A particle in a polyiamond of 21 triangles

·· ▲A ▼B ▲C ▼D ▲E
·· ▼F ▲G ▼H ▲I ▼J
▼K ▲L ▼M ▲N ▼O ▲P
▲Q ▼R ▲S ▼T ▲U ··

These equilateral triangles of side 1 are joined along their common edges. Bound the lowest eigenvalue λ₁ of the continuum −∇² with hard walls. Where is the particle?

Bounds are rounded outwards (lower ones down, upper ones up), and the tabulated levels μ are rounded down. Gaps come from the printed bounds.

The area is 21√3/4, so Faber–Krahn gives λ₁ ≥ 1.998. Along the three lattice directions, chord lengths ℓ are at most (4, 4, 3) in G, M, N and T; (4, 3, 3) in C, H, I and O; (4, 3, 2) in A, D, E, F, J, L, R and S. Each chord costs at least π²/ℓ², |∇ψ|² is 2/3 of the three squared derivatives' sum, and no triangle, listed or not, has a smaller Σ1/ℓ² than the first, so λ₁ ≥ (2π²/3)(1/16 + 1/16 + 1/9) ≥ 1.553.

Crouzeix–Raviart functions are linear on each triangle and match only at edge midpoints. Their lowest level μ obeys μu = 16u − 4s, where s sums u over the other edges of an edge's two triangles. By Collatz–Wielandt, the largest s/u for any positive u on the 24 inner edges bounds μ from below:

edge | u | s | s/u ≤
AB | 17 | 22 + 35 = 57 | 3.353
AF | 22 | 17 + 58 = 75 | 3.410
BC | 35 | 17 + 35 + 68 = 120 | 3.429
CD | 35 | 35 + 68 + 16 = 119 | 3.400
CH | 68 | 35 + 35 + 86 + 80 = 236 | 3.471
DE | 16 | 35 + 19 = 54 | 3.375
EJ | 19 | 16 + 50 = 66 | 3.474
FG | 58 | 22 + 86 + 91 = 199 | 3.432
GH | 86 | 68 + 58 + 91 + 80 = 297 | 3.454
GM | 91 | 58 + 86 + 78 + 93 = 315 | 3.462
HI | 80 | 68 + 86 + 50 + 74 = 278 | 3.475
IJ | 50 | 19 + 80 + 74 = 173 | 3.460
IO | 74 | 80 + 50 + 82 + 45 = 257 | 3.473
KL | 37 | 78 + 50 = 128 | 3.460
LM | 78 | 91 + 37 + 50 + 93 = 271 | 3.475
LR | 50 | 37 + 78 + 24 + 33 = 172 | 3.440
MN | 93 | 91 + 78 + 82 + 72 = 323 | 3.474
NO | 82 | 74 + 93 + 72 + 45 = 284 | 3.464
NT | 72 | 93 + 82 + 40 + 33 = 248 | 3.445
OP | 45 | 74 + 82 = 156 | 3.467
QR | 24 | 50 + 33 = 83 | 3.459
RS | 33 | 50 + 24 + 40 = 114 | 3.455
ST | 40 | 72 + 33 + 33 = 138 | 3.450
TU | 33 | 72 + 40 = 112 | 3.394

So μ ≥ 16 − 4×139/40 = 21/10, from HI. Liu's bound 1/λ₁ ≤ 1/μ + (0.1893h)² allows for what such functions miss on triangles of side h. With h = 1 it gives λ₁ ≥ 1.953. From above, take a continuous piecewise linear ψ with these values on the lattice with h = 1/2, where dots lie on the wall:

         ·   ·   ·   ·   ·
       ·   6   9   9   6   ·
     ·   6  14  17  13   6   ·
       ·  11  19  18  10   ·
 ·   ·   ·  15  19  13   ·
   ·   3  10  16  13   5   ·
     ·   6  11  10   ·   ·   ·
   ·   2   5   6   3   ·
 ·   ·   ·   ·   ·   ·   ·

With Σψ² = 3511 and Σψψ′ = 8691 over neighbouring pairs, λ₁ ≤ 32(10533 − 8691)/(10533 + 8691) ≤ 3.067. On finer meshes, the same two methods give:

h | edges | μ | lower | upper | gap/upper | time
1/2 | 111 | 2.5124 | 2.457 | 3.059 | 20% | 10 ms
1/4 | 474 | 2.64769 | 2.632 | 2.849 | 7.6% | 20 ms
1/8 | 1956 | 2.7008 | 2.696 | 2.779 | 3.0% | 50 ms
1/16 | 7944 | 2.7222 | 2.721 | 2.754 | 1.2% | 0.5 s (also bounding λ₂ to λ₅)

Given λ₂ ≥ 4.94 from the last mesh, Lehmann–Goerisch with 1925 quartic functions narrows this to 2.73720 ≤ λ₁ ≤ 2.73737.

From the largest down, the probabilities in the best trial state, and in brackets those of the Crouzeix–Raviart eigenvector at h = 1 (both uncertified), are H 16.8% (11.7%), G 13.0% (12.0%), M 12.4% (14.7%), I 11.2% (9.3%), N 11.1% (13.1%), O 7.4% (9.2%), C 6.9% (4.4%), L 3.6% (6.4%), T 3.0% (4.9%), F 2.4% (2.4%), J 2.1% (1.8%), R 1.9% (2.6%) and the other nine together 8.2% (7.5%).